Seven quantum particles joined as a network of 13 bonds: bounds from springs

Seven distinguishable particles of mass 1 move in the three-dimensional continuum at zero total momentum. They are bonded along 16, 17, 24, 25, 34, 35, 36, 37, 46, 47, 56, 57, 67, and H = Σpᵢ²/2mᵢ + Σ_bonds v(r), with ħ = 1. Bound the ground-state energy E for v = −1/√r and v = r.

Bounds are rounded outwards (lower ones down, upper ones up), and the constants in their formulas in the safe direction. Percentages come from the printed numbers.

If the kinetic energy is at least Σap², with each p conjugate to its bond, then E is at least the sum of the lowest levels e(a) of ap² + v. The naive split divides each particle's 1/2m equally among its bonds. Any springs kr²/2 on the bonds give a split that wastes nothing: if their ground state has ⟨r²⟩ = (3/2)D on a bond, then a = kD²/2 and p = Σₗ⟨rₗ·r⟩pₗ/⟨r²⟩ (optimized Hall–Post). In the tables D, a and e are rounded down in turn, and sums count each bond of a row. For k = 1 the normal modes' z = ω² solve (z − 4)(z − 6)(z² − 8z + 10)(z² − 8z + 14) = 0, and are 1.55, 2.59, 4, 5.41, 6, 6.45, so Σω = ΣD ≈ 12.17.
bonds | naive a | D | a
16, 17 | 1/4 + 1/10 = 7/20 | 1.03949 | 0.54026
24, 25 | 1/4 + 1/8 = 3/8 | 1.08536 | 0.58900
34, 35 | 1/8 + 1/8 = 1/4 | 0.91322 | 0.41698
36, 37 | 1/8 + 1/10 = 9/40 | 0.86734 | 0.37613
46, 47, 56, 57 | 1/8 + 1/10 = 9/40 | 0.88544 | 0.39200
67 | 1/10 + 1/10 = 1/5 | 0.81649 | 0.33332

For v = −1/√r, scaling gives e(a) ≥ −0.438042/a^(1/3). The best springs obey k ∝ 1/D^(5/4), solved by iteration (0.05 s) and rounded.
bond | naive e | e at k = 1 | tuned k | D | a | e
16 (×2) | −0.6216 | −0.5379 | 0.62 | 1.2714 | 0.5011 | −0.5515
24 (×2) | −0.6075 | −0.5226 | 0.55 | 1.3994 | 0.5385 | −0.5385
34 (×2) | −0.6954 | −0.5864 | 0.84 | 0.9949 | 0.4157 | −0.5870
36 (×2) | −0.7203 | −0.6069 | 0.93 | 0.9180 | 0.3918 | −0.5987
46 (×4) | −0.7203 | −0.5986 | 0.88 | 0.9620 | 0.4071 | −0.5911
67 | −0.7491 | −0.6318 | 1 | 0.8679 | 0.3766 | −0.6066
Summing over bonds gives E ≥ −8.9199 (naive), −7.5338 (k = 1) and −7.5224 (tuned k). Parabolas α + 0.0655 kr²/2 that touch v lie above it, so envelope theory gives Σα + (3/2)Σω ≤ −10.3174 + 16.1244 × √0.0655, and E ≤ −6.1906. A Gaussian with variances sD has ⟨H⟩ ≤ 4.0311/s − 11.045/s^(1/4), so E ≤ −7.3022 at s = 1.66. Write it as exp(−ρ²/4s). Any function of this hyperradius ρ sees at most −0.89580∇² − 22.347/√ρ in 18 dimensions, the operator that reproduces those terms, so E ≤ −7.3419.
Thus −7.5224 ≤ E ≤ −7.3419. Relative to the best upper bound, the three splits fall short by 21%, 2.6% and 2.5%, and the envelope misses by 16%. Tuning the springs closes 6% of the gap left at k = 1.

For v = r, scaling gives e(a) ≥ 2.3381 a^(1/3). The best springs obey k ∝ 1/√D, solved by iteration (0.07 s) and rounded.
bond | naive e | e at k = 1 | tuned k | D | a | e
16 (×2) | 1.647 | 1.90427 | 0.87 | 1.10246 | 0.52870 | 1.89059
24 (×2) | 1.686 | 1.95990 | 0.85 | 1.16395 | 0.57578 | 1.94512
34 (×2) | 1.472 | 1.74676 | 0.94 | 0.94027 | 0.41553 | 1.74473
36 (×2) | 1.422 | 1.68775 | 0.97 | 0.88549 | 0.38028 | 1.69393
46 (×4) | 1.422 | 1.71116 | 0.96 | 0.90937 | 0.39693 | 1.71830
67 | 1.367 | 1.62112 | 1 | 0.83333 | 0.34721 | 1.64333
Summing over bonds gives E ≥ 19.509 (naive), 23.06312 (k = 1) and 23.06527 (tuned k). Parabolas α + 0.86 kr²/2 that touch v lie above it, so envelope theory gives Σα + (3/2)Σω ≤ 8.145 + 17.562 × √0.86, and E ≤ 24.432. A Gaussian with variances sD has ⟨H⟩ ≤ 4.3905/s + 20.437 √s, so E ≤ 23.133 at s = 0.569. Functions of its hyperradius see at most −0.97567∇² + 4.8844 ρ in 18 dimensions, so E ≤ 23.118.
Thus 23.06527 ≤ E ≤ 23.118. Relative to the best upper bound, the three splits fall short by 16%, 0.24% and 0.23%, and the envelope misses by 5.7%. Tuning the springs closes 4% of the gap left at k = 1.